Bose–Bose mixture on the diamond lattice at filling 1/2 + 1/2

Each site of the infinite diamond lattice holds any number of bosons a and b, with n = n_a + n_b. A site has 4 neighbours.
H = −Σ_⟨ij⟩ K_ij + Σ u_i, with K_ij = a_i†a_j + b_i†b_j + h.c. and u = (3/2)n_a(n_a − 1) + 3n_b(n_b − 1) + ¾n_a n_b.
Bound e, the lowest energy per site at mean density ⟨n_a⟩ = 1/2 and ⟨n_b⟩ = 1/2.

Bounds and percentage ranges are rounded outwards (lower ends down, upper ends up), and the tail's coefficients down. Gaps and other percentages come from the printed numbers.

Anderson's bound writes H as a sum of overlapping cluster Hamiltonians h, each at least its lowest level. A chemical potential handles the density: replacing u by v = u + 2.3n_a + 1.2n_b shifts e by 1.75. Each h conserves N = Σ n, so small N can be diagonalized (levels at or near the minimum are rounded down, to certified floors). For the tail of large N, h is bounded by a sum of one-site floors, since ±K_ij ≤ n_i + n_j, and minimizing over the composition gives u ≥ 1.1625n² − (3/2)n_a − 3n_b. Of the coefficients of n_a and n_b, the lower is used for n.
A bond has h = −K₁₂ + ¼(v₁ + v₂). On |a, b⟩, |ab, 0⟩ (symmetrized) it is [7/8, −2; −2, 17/16]. For N = 0…5 the lowest levels, with their (N_a, N_b), are 0, −0.7 (0, 1), −1.0335 (1, 1), −1.026 (1, 2), −0.924 (2, 2), −0.465 (3, 2), and none is below 0.356 from there to N = 9. For whole n the floor is 0.29062n² − 1.45n ≥ n − 5.15008 on each end, so h ≥ N − 10.301, which is at least −0.301 from N = 10 on. So e ≥ −1.75 + 2 × (−1.0335) ≥ −3.817.

Trial states bound e from above. The best Gutzwiller product of one-site states that was found has probabilities P(0), P(1), … ≈ 0.299, 0.450, 0.207, 0.040, 0.004, <0.001, … with |⟨a⟩| = 0.70 and |⟨b⟩| = 0.68. From its unrounded amplitudes, on-site energy 0.688 and hopping −3.759 give e ≤ −3.071. Products of clusters of 2 sites, holding 1/4 of the bonds, give −3.082.

In the table, a cluster's bonds first have equal weights within a class, each with its share of its ends. Then each u, n_a, n_b and bond gets its own weight. The chemical potential is optimized for every entry. Sectors up to the listed N are certified one by one, on symmetric states, which hold the lowest level by Perron–Frobenius. Gaps from the reweighted bounds to −3.082 are relative to T = 3.76, the size of the hopping energy in the cluster product.
clusters | sites | N ≤ | states in the largest sector | e ≥ (equal) | e ≥ (reweighted) | gap | seconds
bonds | 2 | 18 | 50 | −3.817 | −3.817 | 20% | 0.5
pairs of adjacent bonds | 3 | 16 | 1025 | −3.467 | −3.466 | 10% | 4

For the pairs of adjacent bonds, leaving the weights of n or of u unoptimized gives −3.466 or −3.467. With all weights free, also making equivalent sites agree on every P(n) up to n = 4 gives −3.463. At the reweighted optimum (−3.466) the 3-site cluster has N = 3, and P(n) ≈ 0.263, 0.495, 0.221, 0.021, <0.001, … on a site of degree 2, against 0.298, 0.452, 0.207, 0.039, 0.004, <0.001, … in the cluster product. Thus −3.463 ≤ e ≤ −3.082, and the Gutzwiller bound is too high by 0.29% to 11% of T.

With the hopping scaled by s, using reweighted bonds:
s | e ≥ | Gutzwiller e ≤
1/4 | −0.830 | −0.456
1/2 | −1.822 | −1.257
3/4 | −2.819 | −2.144
5/4 | −4.817 | −4.019
3/2 | −5.816 | −4.981
2 | −7.815 | −6.927
As e is concave in s, the true hopping energy at s = 1 is at least (−7.815 + 3.082)/1 = −4.733 and at most (−3.082 + 0.83)/0.75 < −3.002.